⁴⁴Sc in the f7/2–p3/2 shell model with a Gaussian force, spin 3

⁴⁴Sc is modelled as one proton and three neutrons outside an inert ⁴⁰Ca core, in the finite basis of the orbits 0f7/2 and 1p3/2 at ε = 0 and 2.1 MeV. They interact only through the force v exp(−r₁₂²/(0.8 b)²), for oscillator orbitals of length b, with v = −48, −32, 0 and 0 MeV in triplet-even, singlet-even, triplet-odd and singlet-odd states. Bound E, the lowest of the 42 levels with spin I = 3.

Bounds are rounded outwards (lower ones down, upper ones up). Gaps come from the printed numbers.

Diagonal elements of the interaction V, in MeV:
f7/2–f7/2, J = 0…7: −1.53, −1.30, −0.52, −0.82, −0.27, −0.81, −0.18, −1.86
f7/2–p3/2, J = 2…5: −0.79, −0.91, −0.30, −1.77 (T = 0) and −0.78, −0.09, −0.28, 0 (T = 1)
p3/2–p3/2, J = 0…3: −1.25, −1.17, −0.37, −1.66
Between J = 0 pairs in f7/2, p3/2, V ≈ [−1.53, −0.55; −0.55, −1.25].

Average over all determinants of protons (f7/2)¹, neutrons (f7/2)³. Pair counts times means of the unrounded V, isospin 0 then 1, are 1.6875·(−1.288) + 4.3125·(−0.316) for f7/2–f7/2. With Σε = 0, this centroid, taken without regard to spin, is −3.54.

H is the sum over 6 pairs of V + (ε₁ + ε₂)/3, whose lowest eigenvalues, with their (J, T), are at least −1.858 (7, 0), −1.692 (0, 1), −1.599 (5, 0) and −1.425 (1, 0). So E ≥ 6·(−1.858) ≥ −11.15.

Minimizing ⟨H⟩ over two-body density matrices that obey necessary conditions gives a lower bound. Coupled to good angular momentum, the matrix has 30 entries, with ⟨I²⟩ = 12 (which fixes the spin only on average) and ⟨T²⟩ ≥ 2. D, Q and G require ⟨O†O⟩ ≥ 0 for O = aa, a†a† and a†a, and T1 and T2 require ⟨O†O + OO†⟩ ≥ 0 for a†a†a† and a†a†a, in blocks labelled by the rank and isospin of O. Where a row's optimum clearly violates a block not yet imposed, one is named. The last row gives up isospin averaging, to fix exactly Z = 1 valence proton.
conditions | blocks, largest size | E ≥ | gap | violated eigenvalue | time
D | 12, 3 | −9.77 | 327% | G(5, 0): −0.16 | 20 ms
DQ | 24, 3 | −9.77 | 327% | G(5, 0): −0.16 | 40 ms
DG | 28, 4 | −7.39 | 164% | T2(9/2, 1/2): −0.046 | 60 ms
DQG | 40, 4 | −7.39 | 164% | T2(9/2, 1/2): −0.046 | 70 ms
+T1 | 58, 12 | −7.39 | 164% | T2(9/2, 1/2): −0.046 | 0.2 s
+T2 | 79, 34 | −7.02 | 138% | – | 0.4 s
+sharp Z | 86, 68 | −6.38 | 95% | – | 3 s
From above, diagonalization (206 states, 50 ms) gives −5.00. So −6.38 ≤ E ≤ −5.00 MeV, with the lower bound from the +sharp Z row, whose own certificate isn't printed. Gaps to that upper bound are shares of 1.46 MeV, the trial state's gain below the centroid.

In the trial state, the DQG certificate's squares make up its gap of 2.39 MeV (G 79%, D 21%). Of its 16 G blocks, these matter most. Listed, from unrounded values, are the lowest eigenvalue at the DQ optimum, the MeV lost if the block is dropped, its squares' value in the trial state, and the main transitions in its leading square.
block | eigenvalue | loss | value | transitions
(7, 0) | −0.15 | 0.36 | 1.10 | 100% f7/2→f7/2
(5, 0) | −0.16 | 0.21 | 0.49 | 72% p3/2→f7/2, 24% f7/2→f7/2, 4% f7/2→p3/2
(3, 0) | −0.13 | 0.11 | 0.19 | 47% f7/2→f7/2, 44% p3/2→f7/2, 6% p3/2→p3/2
(1, 0) | −0.09 | 0.028 | 0.06 | 98% p3/2→p3/2
(2, 0) | −0.11 | 0.0088 | 0.04 | 91% p3/2→f7/2, 9% f7/2→p3/2

The orbits' occupations (uncertified), and the number of pairs in the fullest J = 0 isotriplet:
optimum | f7/2 | p3/2 | pairs
DQ | 3.64 | 0.36 | 3.58
DQG | 3.87 | 0.13 | 1.93
+T1 | 3.87 | 0.13 | 1.93
+T2 | 3.85 | 0.15 | 1.68
diagonalization | 3.89 | 0.11 | 0.42

The lowest level of each of these spins, with the same H, has these two lower bounds and upper bound:
I | DQG | +T2, proton number fixed exactly | E ≤
0 | −7.42 | −5.82 | −3.62
1 | −7.42 | −6.16 | −4.97
2 | −7.41 | −6.32 | −5.42
3 | −7.39 | −6.38 | −5.00
4 | −7.37 | −6.38 | −5.39
5 | −7.33 | −6.32 | −4.99
6 | −7.28 | −6.17 | −5.59
These figures can't order I = 0, 1, 2, 3, 4 or 5 against I = 6. A mixture of the I = 2 and 6 trial states has the same ⟨I²⟩ as I = 3 and an energy of at most −5.44, so no further positivity condition could lift that spin's bound above that energy.